Hydrogen in a spherical cavity with a screening cloud: hypervirial bounds

In atomic units, H = −½∇² − 1/r + 0.5 − (1/54)r² acts in the 3D continuum region r < 3, with ψ = 0 at r = 3. The terms after the first two are the potential of a uniform cloud of charge −1 that fills the ball. Use moments of the density to locate E, the second level with ℓ = 1, and its force on the wall at r = R = 3, meaning −∂E/∂R at fixed potential. Levels are counted within that sector.

Bounds, including intermediate ones, are rounded outwards (lower ones down, upper ones up). Gaps come from the printed numbers.

With r = 3x and e = 18E, u = r × (radial function) obeys −u″ + Qu = eu, where Q = 2/x² − 6/x + 9 − 3x². Let ∫u² dx = 1 and w = u′(1)². For g(0) = 0, the commutator with g∂ + ∂g gives ⟨Dg⟩ = g(1)w, where Dg = ½g‴ + 2(e − Q)g′ − Q′g. So
  g = x: w = 2e + 6⟨1/x⟩ − 18 + 12⟨x²⟩
  g = x²: w = 4e⟨x⟩ − 4⟨1/x⟩ + 18 − 36⟨x⟩ + 18⟨x³⟩
  g = x³: w = 6e⟨x²⟩ − 5 + 30⟨x⟩ − 54⟨x²⟩ + 24⟨x⁴⟩
  g = x⁴: w = 8e⟨x³⟩ + 42⟨x²⟩ − 72⟨x³⟩ + 30⟨x⁵⟩
  g = x⁵: w = 10e⟨x⁴⟩ + 14⟨x²⟩ + 54⟨x³⟩ − 90⟨x⁴⟩ + 36⟨x⁶⟩
  g = x⁶: w = 12e⟨x⁵⟩ + 40⟨x³⟩ + 66⟨x⁴⟩ − 108⟨x⁵⟩ + 42⟨x⁷⟩
  g = x⁷: w = 14e⟨x⁶⟩ + 81⟨x⁴⟩ + 78⟨x⁵⟩ − 126⟨x⁶⟩ + 48⟨x⁸⟩
  g = x⁸: w = 16e⟨x⁷⟩ + 140⟨x⁵⟩ + 90⟨x⁶⟩ − 144⟨x⁷⟩ + 54⟨x⁹⟩
If Dg > 0 inside and g(1) ≤ 0, the two sides have opposite signs, so no level has that e. Dg is linear in e, so checking two energies excludes all between. The windows below are placed knowing the levels, from local-energy bounds.

g = x + x² − 95x³ + 412x⁴ − 685x⁵ + 502x⁶ − 136x⁷ has g(1) = 0 and
  x·Dg = e(2x + 4x² − 570x³ + 3296x⁴ − 6850x⁵ + 6024x⁶ − 1904x⁷) + 2 + 475x − 2886x² + 12856x³ − 46556x⁴ + 81486x⁵ − 52464x⁶ − 7524x⁷ + 21084x⁸ − 6528x⁹.
At e = 28 that is 2 + 531x − 2774x² − 3104x³ + 45732x⁴ − 110314x⁵ + 116208x⁶ − 60836x⁷ + 21084x⁸ − 6528x⁹, which stays above 0.49 on 0 < x < 1, coming closest near x = 0.36.
At e = 31 that is 2 + 537x − 2762x² − 4814x³ + 55620x⁴ − 130864x⁵ + 134280x⁶ − 66548x⁷ + 21084x⁸ − 6528x⁹, which stays above 0.55 on 0 < x < 1, coming closest near x = 0.74.
This excludes 28 ≤ e ≤ 31.

g = 2x − 16x² + 234x³ − 1576x⁴ + 4481x⁵ − 6103x⁶ + 3976x⁷ − 998x⁸ has g(1) = 0 and
  x·Dg = e(4x − 64x² + 1404x³ − 12608x⁴ + 44810x⁵ − 73236x⁶ + 55664x⁷ − 15968x⁸) + 76 − 1494x + 7596x² − 16070x³ + 111038x⁴ − 478416x⁵ + 782252x⁶ − 429480x⁷ − 112614x⁸ + 190848x⁹ − 53892x¹⁰.
At e = 37 that is 76 − 1346x + 5228x² + 35878x³ − 355458x⁴ + 1179554x⁵ − 1927480x⁶ + 1630088x⁷ − 703430x⁸ + 190848x⁹ − 53892x¹⁰, which stays above 0.64 on 0 < x < 1, coming closest near x = 0.74.
At e = 39 that is 76 − 1338x + 5100x² + 38686x³ − 380674x⁴ + 1269174x⁵ − 2073952x⁶ + 1741416x⁷ − 735366x⁸ + 190848x⁹ − 53892x¹⁰, which stays above 0.46 on 0 < x < 1, coming closest near x = 0.35.
This excludes 37 ≤ e ≤ 39.

Local-energy bounds show that the second level is the only one between e = 39 and 82, with the next Δ ≈ 57.3 higher. For each degree of g, linear programs extend chains of excluded windows inwards from those two values until the steps become small, each aimed part of the way to the known level and checked exactly. On what is left, any g with g(1) = 1 puts w between the extremes of Dg.
degree | new windows | e ≥ | e ≤ | gap/Δ | w ≥ | w ≤ | seconds
4 | 0 | 39 | 82 | 0.75 | – | – | 0.05
6 | 0 | 39 | 82 | 0.75 | – | – | 0.08
8 | 1 | 39 | 82 | 0.75 | – | – | 0.1
10 | 7 | 50 | 82 | 0.56 | – | – | 0.3
12 | 17 | 52.5 | 54.1 | 0.028 | 105.9 | 109.0 | 0.7
14 | 14 | 53.20 | 53.34 | 0.0024 | 107.24 | 107.51 | 0.8
16 | 13 | 53.2502 | 53.2577 | 1.3e-4 | 107.325 | 107.341 | 0.9
The best of these give 2.95834 ≤ E ≤ 2.95877, and the force w/(2R³) = w/54 lies between 1.98750 and 1.98780.

The eigenfunction has e ≈ 53.3, ⟨1/x⟩ ≈ 2.447, ⟨x⟩ ≈ 0.5346 and ⟨x²⟩ ≈ 0.3454 (uncertified), so the first relation reads w ≈ 106.6 + 14.7 − 18.0 + 4.1 ≈ 107.